Is there a gap in a qubit chain with the move 0011 ↔ 1010?

Each site of an infinite chain has the states |0⟩, |1⟩, and H = Σhᵢ, where hᵢ acts on 4 consecutive sites as 2P₁ + P₂, with orthogonal projectors on
P₁: 3|0011⟩ − 2|1010⟩
P₂: the span of |0010⟩, |0110⟩, |1001⟩
Bound Δ, the infimum of the positive spectrum over all finite defects and domain walls between zero-energy states.

All bounds are rounded outwards (lower ones down, upper ones up). The percentage width comes from the printed bounds, as does the percentage after “at least”, which is rounded down.

The moves conserve the count N(1). Up to period 3, the repeating patterns on which no term acts are 0 and 1.

Upper bounds. H maps a finite defect in such patterns only to other shapes and positions of it, and any positive level among these is at least Δ. A search of thousands of defects for low levels gave these examples:
- …111 01 000… and …111 0011 000… form a closed class, which stays in place. On it 13H = [[8,−12], [−12,44]]. Here the lowest level is (26 − 6√13)/13 ≤ 0.3359.
- …111 00 111… and …111 010 111… form a closed class, which stays in place. On it 13H = [[31,−12], [−12,8]]. Here the lowest level is (39 − √1105)/26 ≤ 0.2215.
- …111 000 111…, …111 01010 111… and …111 001110 111… form a closed class, which stays in place. On it 13H = [[18,−12,0], [−12,16,−12], [0,−12,31]]. Here the lowest level is at most 0.155376, a root of 169x³ − 845x² + 1054x − 144.

On 5 sites, h₁+h₂ splits the strings on which it acts into connected classes:
00010 (and 7 more with this spectrum): 1
00011 01010 (and 1 more with this spectrum): [[18,−12], [−12,8]]/13, eigenvalues 0, 2
00110 10100 (and 1 more with this spectrum): [[31,−12], [−12,8]]/13, characteristic polynomial 13x² − 39x + 8, eigenvalues (39 − √1105)/26, (39 + √1105)/26
10010: 2

On 7 sites, h₁+h₂+h₃+h₄ has these lowest classes:
0000010 (and 24 more with this spectrum): 1
0000011 0001010 (and 2 more with this spectrum): [[18,−12], [−12,21]]/13, characteristic polynomial 13x² − 39x + 18, eigenvalues (39 − 3√65)/26, (39 + 3√65)/26
0000110 0010100 (and 2 more with this spectrum): [[31,−12], [−12,21]]/13, eigenvalues 1, 3
0001100 0101000 (and 4 more with this spectrum): [[31,−12], [−12,8]]/13, characteristic polynomial 13x² − 39x + 8, eigenvalues (39 − √1105)/26, (39 + √1105)/26
0011001 1010001 (and 3 more with this spectrum): [[44,−12], [−12,8]]/13, characteristic polynomial 13x² − 52x + 16, eigenvalues (26 − 6√13)/13, (26 + 6√13)/13
0011011 1010011 1011010: [[31,−12,0], [−12,39,−12], [0,−12,21]]/13, eigenvalues 1, 27/13, 51/13
0011100 1000110 1010100 (and 1 more with this spectrum): [[18,0,−12], [0,31,−12], [−12,−12,16]]/13, characteristic polynomial 169x³ − 845x² + 1054x − 144, eigenvalues 0.155, 1.80, 3.04
1000011 1001010: [[18,−12], [−12,34]]/13, characteristic polynomial 13x² − 52x + 36, eigenvalues (26 − 4√13)/13, (26 + 4√13)/13

Lower bounds. Let εₘ be the least nonzero level of m consecutive terms with open ends. Terms more than 3 apart commute, so their products are ≥ 0, and ‖h‖ ≤ 2. Squaring the block and adding its translates, as Knabe did, then gives Δ ≥ (mεₘ − 3² × 2)/(m − 3), which no length below makes positive. More flexibly, a semidefinite program makes Σᵢⱼhᵢhⱼ/(m − |i − j|) − γΣhᵢ/m + Y⊗1 − 1⊗Y ≥ 0 on the block, where Y acts on the excited states of m − 1 terms, within each class of strings that they connect. Over all translates Y cancels and only distant products are missing, so H² ≥ γH and Δ ≥ γ.
m | largest matrix | εₘ ≥ | in the class of | unknowns in Y | γ | seconds
4 | 3 | 0.1553 | 0011100 | 48 | fails (≈ −0.87) | 0.07
5 | 5 | 0.0880 | 00110011 | 125 | fails (≈ −0.43) | 0.1
6 | 5 | 0.0880 | 000110011 | 303 | fails (≈ −0.14) | 0.3
7 | 8 | 0.0880 | 0001100111 | 701 | 0.155375 | 4
8 | 8 | 0.0880 | 00011001111 | – | not run | 0.5
9 | 13 | 0.0880 | 000110011111 | – | not run | 1

What mattered at m = 7. Each version of that inequality is limited by a worst block state (uncertified), whose products at distance 0, 1, … add up to about the best γ, in units of its energy. With Y = 0 it has 7, 9, 7, 42, 24, 2, 9% of its energy on successive terms (averaged over degenerate states), whereas Y forces equal shares.
version | % of its energy in the leading parts of h | products by distance | γ
Y = 0 | P₁: 60, P₂: 40 | 1.601, −0.895, 0.229, −1.342, ≈0, ≈0, ≈0 | none
no products beyond distance 3 | P₁: 55, P₂: 45 | 1.555, −1.147, 0.204, −1.147 | none
full | P₂: 64, P₁: 36 | 1.364, −1.074, −0.135, ≈0, ≈0, ≈0, ≈0 | 0.155375

So 0.155375 ≤ Δ ≤ 0.155376, a width of under 0.001% of the upper bound. The level ε₉ ≤ 0.0881, with 14, 26, 10, 19, 24, 7, ≈0, ≈0, ≈0% of its energy on successive terms (averaged over its degenerate states), lies at least 43% below Δ: the ends put it inside the bulk gap.